A donor in a parabolic wire and a transverse magnetic field

The confinement has ω_x = 1 and ω_z = 1, and B = 1 lies along z. In effective atomic units and without spin, H = ½(p + A)² + ½x² + ½z² − 1/r, with A = (0, x, 0). Enclose E, the lowest level with even parity under (x, y) → (−x, −y) and even parity under z → −z, in the 3D continuum.

Bounds, including intermediate ones, are rounded outwards (lower ones down, upper ones up), and each ε up to which W ≥ 0 is proved is rounded down. Gaps and percentages come from the printed numbers.

Expanded, H = H₀ − 1/r with H₀ = ½p² + x² + ½z² + x p_y. Its normal modes have Ω⁴ − 2Ω² = 0, or Ω = 0 and 1.414; Ω = 1 along z. So its spectrum in the sector starts at E₀ ≈ 1.207.

By the diamagnetic inequality, 0.34(p + A)² − 1/r ≥ −0.5/0.68. The rest of H is at least 0.607, so E ≥ −0.129. Giving 0.245p² to the attraction puts its level n = 1 at −0.5/0.49. Then H₀ − 0.245p² has Ω⁴ − 1.02Ω² = 0, or Ω = 0 and 1.010; Ω = 0.7141 along z, so it's at least 0.862. Together, E ≥ −0.159. From above, the trial function e^(−λr) with nℓ, m = 1s, 0 has ⟨H⟩ = 0.5λ² − λ + 1.5/λ², and λ = 1.7 gives E ≤ 0.265.

To prove E ≥ ε, show that H − ε has no negative eigenvalue. For a share t of the kinetic energy, write H − ε = [t(p² + λ²)/2 − 1/r] + W. The bracket is diagonal in the Sturmians, which are Coulomb functions with the common exponent λ and ⟨1/r⟩ = 1. Its entries are tλn − 1, with n = radial nodes + ℓ + 1, so only the first few are negative. If W ≥ 0, then W ≥ WP(PWP)⁻¹PW for any projector P (Aronszajn), and with P on a few Sturmians that leaves a finite matrix. For one function φ, with w = ⟨s, Wφ⟩ on each Sturmian s, the determinant changes sign, so that one negative eigenvalue is lifted, if ⟨φ, Wφ⟩ + Σw²/(tλn − 1) < 0. Sturmians left out of a table have w = 0.

Take t = 0.43, λ = 2 and ε = 0.051. Then H₀ − 0.215p² has Ω⁴ − 1.14Ω² = 0, or Ω = 0 and 1.0677; Ω = 0.75498 along z, so it's at least 0.91134. That is at least ε + tλ²/2 = 0.911, so W ≥ 0. For the single Sturmian φ with nℓ, m = 1s, 0,
  Wφ = [1.14/r − 2.051 + x² + ½z² + x p_y]φ.
The table has each operator's element between s and φ at λ = 1. By scaling, w is their sum with the weights −2.051/2 = −1.0255, 1/2³ = 0.125, 0.5/2³ = 0.0625 and 1/2 = 0.5, plus 1.14 for s = φ.
s (nℓ, m) | overlap | x² | z² | x p_y | w | tλn − 1 | w²/(tλn − 1)
1s, 0 | 1 | 1 | 1 | 0 | 0.3020 | −0.14 | −0.6515
2s, 0 | −√2/2 | −3√2/2 | −3√2/2 | 0 | 0.3274 | 0.72 | 0.1489
3s, 0 | 0 | √3 | √3 | 0 | 0.3248 | 1.58 | 0.06677
3d, 2 | 0 | 3/2 | 0 | 1/2 | 0.4375 | 1.58 | 0.1211
3d, 0 | 0 | −√6/2 | √6 | 0 | 0 | 1.58 | 0
3d, −2 | 0 | 3/2 | 0 | −1/2 | −0.06250 | 1.58 | 0.0025
4s, 0 | 0 | −1/2 | −1/2 | 0 | −0.09375 | 2.44 | 0.003602
4d, 2 | 0 | −√6/4 | 0 | 0 | −0.07655 | 2.44 | 0.0024
4d, 0 | 0 | 1/2 | −1 | 0 | 0 | 2.44 | 0
4d, −2 | 0 | −√6/4 | 0 | 0 | −0.07655 | 2.44 | 0.0024
The last column and ⟨φ, Wφ⟩ = 0.3020 add up to −0.0018 < 0. That lifts the bracket's only negative entry, so E ≥ 0.051.

Now P takes all Sturmians with n ≤ N. The upper bound is Rayleigh–Ritz's in the same shells, with its own λ, and both are checked in interval arithmetic.
N | functions | λ | t | lower | upper | gap/binding | seconds, given λ
1 | 1 | 2 | 0.43 | 0.051 | 0.27 | 0.19 | 0.03
2 | 2 | 1.8 | 0.493 | 0.060 | 0.20 | 0.12 | 0.03
3 | 6 | 2.1 | 0.394 | 0.0679 | 0.101 | 0.029 | 0.03
5 | 19 | 2.5 | 0.299 | 0.0731 | 0.0801 | 0.0062 | 0.04
7 | 44 | 3 | 0.22 | 0.0757 | 0.07724 | 0.0014 | 0.04
10 | 110 | 2.5 | 0.298 | 0.07659 | 0.076793 | 1.8e-4 | 0.2
14 | 280 | 3 | 0.219 | 0.0767348 | 0.0767421 | 6.5e-6 | 0.7
17 | 489 | 4 | 0.13 | 0.07674029 | 0.07674075 | 4.1e-7 | 0.9
With E₀ ≈ 1.207106781, the binding energy obeys 1.13036603 ≤ E₀ − E ≤ 1.13036650, and relative gaps use its lower end. The earlier lower bounds fall short of the best upper one by 18% (diamagnetic inequality), 21% (shared kinetic energy) and 2.3% (one-function projection).

Perturbation theory from −1/2 adds 1.5 at first order, and −8.0625 (ℓ = 0) and −2.75 (ℓ = 2) at second order. Its total, −9.81, is below the best lower bound by 875% of the binding energy.

Keeping only the lowest angular momenta, at N = 10 and the same λ, with t searched afresh:
max ℓ | its weight in ψ at N = 17 (uncertified) | lower | upper
0 | 0.96576 | 0.048 | 0.18
2 | 0.03170 | 0.0715 | 0.088
4 | 0.00228 | 0.0755 | 0.0784
6 | 2.3e-4 | 0.07641 | 0.07700

At N = 10 and λ = 2.5, a small t leaves more Sturmians with tλn < 1, and a large t makes W ≥ 0 fail sooner:
t | 1/(tλ) | W ≥ 0 is proved up to ε = | lower
0.03 | 13.3 | 1.095 | none found
0.07 | 5.71 | 0.945 | 0.0747
0.2 | 2.00 | 0.454 | 0.07639
0.298 | 1.34 | 0.080 | 0.07659
0.39 | 1.03 | −0.276 | −0.277

The best Ritz function's moments (uncertified), with the first trial's in brackets, are ⟨1/r⟩ ≈ 1.47 (1.70), ⟨x²⟩ ≈ 0.299 (0.346), ⟨y²⟩ ≈ 0.481 (0.346), ⟨z²⟩ ≈ 0.329 (0.346) and ⟨L_z⟩ ≈ 0.0685 (0).

Other levels, bounded the same way:
sector | level | lower | upper | level − E ≥ | ≤
even m, odd in z | 1 | 1.5457 | 1.5459 | 1.4689 | 1.4692
odd m, even in z | 1 | 0.7706 | 0.7724 | 0.6938 | 0.6957
odd m, odd in z | 1 | 1.8619 | 1.8676 | 1.7851 | 1.7909

Varying B:
B | E₀ | binding at least | at most
0.35 | 1.030 | 1.0389 | 1.0390
0.7 | 1.110 | 1.0821 | 1.0822
1 | 1.207 | 1.1303 | 1.1304
1.4 | 1.360 | 1.1998 | 1.1999